Two atoms in a one-dimensional trap with a point barrier

Atoms A and B of masses 3 and 1 move on a continuous line, each in a harmonic trap with ħ = ω = 1, at whose centre sits a fixed point barrier C. Pairs repel by gδ(x − x′), with g(AB) = 1, g(AC) = 3 and g(BC) = 2. E is the lowest level of even parity.

Bounds are rounded outwards (lower ones down, upper ones up). Gaps come from the printed numbers.

In mass-scaled coordinates this is a plane oscillator, where a pair of reduced mass μ makes a δ line of strength γ = g√μ: 1√(3/4) = 0.86603 for AB, 3√3 = 5.1962 for AC and 2√1 = 2.0000 for BC. Each ordering fills a wedge of angle φ, with cos²φ = (3/4) × 3/3² = 1/4 (60.00°) for BAC, cos²φ = (3/4) × 1/1² = 3/4 (30.00°) for ABC and φ = 90° for ACB. Free levels are 1, 3, 3, 3, 5, 5, 5, 5, …, and hard cores on all three pairs give 1 + 180°/90.00° in ACB, so 1 ≤ E ≤ 3.

In the free state with (0, 0) quanta along and across AB, √π V = 0.86603 + 5.1962 + 2.0000 ≈ 8.062, so first order estimates 1 + 8.062/√π = 5.548, beyond even the hard-core value.

Weinstein weakens each line by letting it act on only n Hermite modes. With G their free resolvent, each negative eigenvalue of 1/γ + G(ε) is a level lifted above ε. Take ε = 2.24 and the mode exp(−x²/2), which leaves 1.74 for the motion across. On one line G = Γ(−0.62)/2Γ(−0.12) = 0.2085. Between lines √π G = Σⱼ C(2j, j) 4⁻ʲ cos²ʲφ/(2j + 1 − ε):
AB and AC: −1/1.24 + (1/8)/0.76 + (3/128)/2.76 + (5/1024)/4.76 + 0.00107/6.76 + …, so the whole series gives G = −0.3567
AB and BC: −1/1.24 + (3/8)/0.76 + (27/128)/2.76 + (135/1024)/4.76 + 0.0865/6.76 + …, so G = −0.1014
AC and BC: −1/1.24, so G = −0.4550.
On AB, AC and BC, 1/γ + G = [[1.1547 + 0.2085, −0.3567, −0.1014], [−0.3567, 0.1925 + 0.2085, −0.4550], [−0.1014, −0.4550, 0.5000 + 0.2085]], with eigenvalues −0.015, 1.00 and 1.48. Of one free level under 2.24, none can stay, so E ≥ 2.24. At 2.29, [[1.409, −0.332, −0.063], [−0.332, 0.447, −0.437], [−0.063, −0.437, 0.755]] lifts zero of one, too few.

Rayleigh–Ritz with polynomials in each wedge's polar coordinates gives upper bounds. Gaps are relative to the shift from 1, about 1.57.
n | trial functions | lower | upper | gap | time
1 | 7 | 2.24 | 2.68 | 28% | 80 ms
2 | 19 | 2.538 | 2.574 | 2.3% | 0.12 s
4 | 61 | 2.5649 | 2.5705 | 0.36% | 0.15 s
8 | 127 | 2.5690 | 2.5705 | 0.096% | 0.26 s
16 | 271 | 2.57005 | 2.57045 | 0.025% | 0.53 s
32 | 433 | 2.57032 | 2.57045 | 0.0083% | 1.3 s
So 2.57032 ≤ E ≤ 2.57045. Eight modes give 2.385 without AB (whose trial ⟨V⟩ is 0.088), 1.776 without AC (whose trial ⟨V⟩ is 0.157) and 2.068 without BC (whose trial ⟨V⟩ is 0.213).

The same methods enclose the other low levels of this symmetry.
level | free | bounds (lower at n = 8) | all cores hard
second | 3 | [3.26618, 3.26630] | 1 + 180°/60.00° ≈ 4.000 in BAC
third | 3 | [4.32608, 4.32664] | 3 + 180°/90.00° ≈ 5.000 in ACB
fourth | 3 | [4.4737, 4.4774] | 1 + 360°/90.00° ≈ 5.000 in ACB
fifth | 5 | [5.169018, 5.169058] | 3 + 180°/60.00° ≈ 6.000 in BAC
sixth | 5 | [5.26993, 5.27018] | 1 + 360°/60.00° ≈ 7.000 in BAC

Scaling all couplings:
g(AB), g(AC), g(BC) | lower at n = 16 | upper
0.1, 0.3, 0.2 | 1.388338 | 1.388359
0.5, 1.5, 1 | 2.19099 | 2.19132
2, 6, 4 | 2.80082 | 2.80111
10, 30, 20 | 2.96157 | 2.96173